Six quantum particles joined as a network of 12 bonds: bounds from springs

Six distinguishable particles of mass 1, except that number 6 has mass 4, move in the three-dimensional continuum at zero total momentum. They are bonded along 12, 13, 14, 15, 16, 23, 24, 25, 26, 34, 35, 36, and H = Σpᵢ²/2mᵢ + Σ_bonds v(r), with ħ = 1. Bound the ground-state energy E for v = −1/√r and v = r⁴.

Bounds are rounded outwards (lower ones down, upper ones up), and the constants in their formulas in the safe direction. Percentages come from the printed numbers.

If the kinetic energy is at least Σap², with each p conjugate to its bond, then E is at least the sum of the lowest levels e(a) of ap² + v. The naive split divides each particle's 1/2m equally among its bonds. Any springs kr²/2 on the bonds give a split that wastes nothing: if their ground state has ⟨r²⟩ = (3/2)D on a bond, then a = kD²/2 and p = Σₗ⟨rₗ·r⟩pₗ/⟨r²⟩ (optimized Hall–Post). In the tables D, a and e are rounded down in turn, and sums count each bond of a row. For k = 1 the normal modes' z = ω² solve (z − 3)(z − 6)²(4z² − 27z + 27) = 0, and are 1.22, 3, 5.53, 6, 6, so Σω = ΣD ≈ 10.09.
bonds | naive a | D | a
12, 13, 23 | 1/10 + 1/10 = 1/5 | 0.81649 | 0.33332
14, 15, 24, 25, 34, 35 | 1/10 + 1/6 = 4/15 | 0.92722 | 0.42986
16, 26, 36 | 1/10 + 1/24 = 17/120 | 0.69150 | 0.23908

For v = −1/√r, scaling gives e(a) ≥ −0.438042/a^(1/3). The best springs obey k ∝ 1/D^(5/4), solved by iteration (0.05 s) and rounded.
bond | naive e | e at k = 1 | tuned k | D | a | e
12 (×3) | −0.7491 | −0.6318 | 0.72 | 0.9690 | 0.3380 | −0.6289
14 (×6) | −0.6806 | −0.5805 | 0.55 | 1.2025 | 0.3976 | −0.5958
16 (×3) | −0.8403 | −0.7058 | 1 | 0.7470 | 0.2790 | −0.6704
Summing over bonds gives E ≥ −8.8518 (naive), −7.4958 (k = 1) and −7.4727 (tuned k). Parabolas α + 0.108 kr²/2 that touch v lie above it, so envelope theory gives Σα + (3/2)Σω ≤ −10.2427 + 12.4541 × √0.108, and E ≤ −6.1498. A Gaussian with variances sD has ⟨H⟩ ≤ 3.1136/s − 10.303/s^(1/4), so E ≤ −7.2539 at s = 1.29. Write it as exp(−ρ²/4s). Any function of this hyperradius ρ sees at most −0.83030∇² − 19.843/√ρ in 15 dimensions, the operator that reproduces those terms, so E ≤ −7.3009. A sum of 50 Gaussians reaches −7.3576 (13 s).
Thus −7.4727 ≤ E ≤ −7.3576. Relative to the best upper bound, the three splits fall short by 20%, 1.9% and 1.6%, and the envelope misses by 16%. Tuning the springs closes 17% of the gap left at k = 1.

For v = r⁴, scaling gives e(a) ≥ 3.79967 a^(2/3). The best springs obey k ∝ D, solved by iteration (0.05 s) and rounded.
bond | naive e | e at k = 1 | tuned k | D | a | e
12 (×3) | 1.299 | 1.8266 | 0.91 | 0.85048 | 0.32910 | 1.8111
14 (×6) | 1.574 | 2.1641 | 1 | 0.93941 | 0.44124 | 2.2022
16 (×3) | 1.032 | 1.4636 | 0.8 | 0.75030 | 0.22518 | 1.4063
Summing over bonds gives E ≥ 16.437 (naive), 22.8552 (k = 1) and 22.8654 (tuned k). Parabolas α + 3.16 kr²/2 that touch v lie below it, so envelope theory gives Σα + (3/2)Σω ≥ −6.494 + 14.638 × √3.16, and E ≥ 19.527. A Gaussian with variances sD has ⟨H⟩ ≤ 3.6597/s + 137.31 s², so E ≤ 23.155 at s = 0.237. Functions of its hyperradius see at most −0.97592∇² + 0.53848 ρ⁴ in 15 dimensions, so E ≤ 23.066. A sum of 50 Gaussians reaches 22.992 (2.1 s).
Thus 22.8654 ≤ E ≤ 22.992. Relative to the best upper bound, the three splits fall short by 29%, 0.59% and 0.55%, and the envelope misses by 15%. Tuning the springs closes 7% of the gap left at k = 1.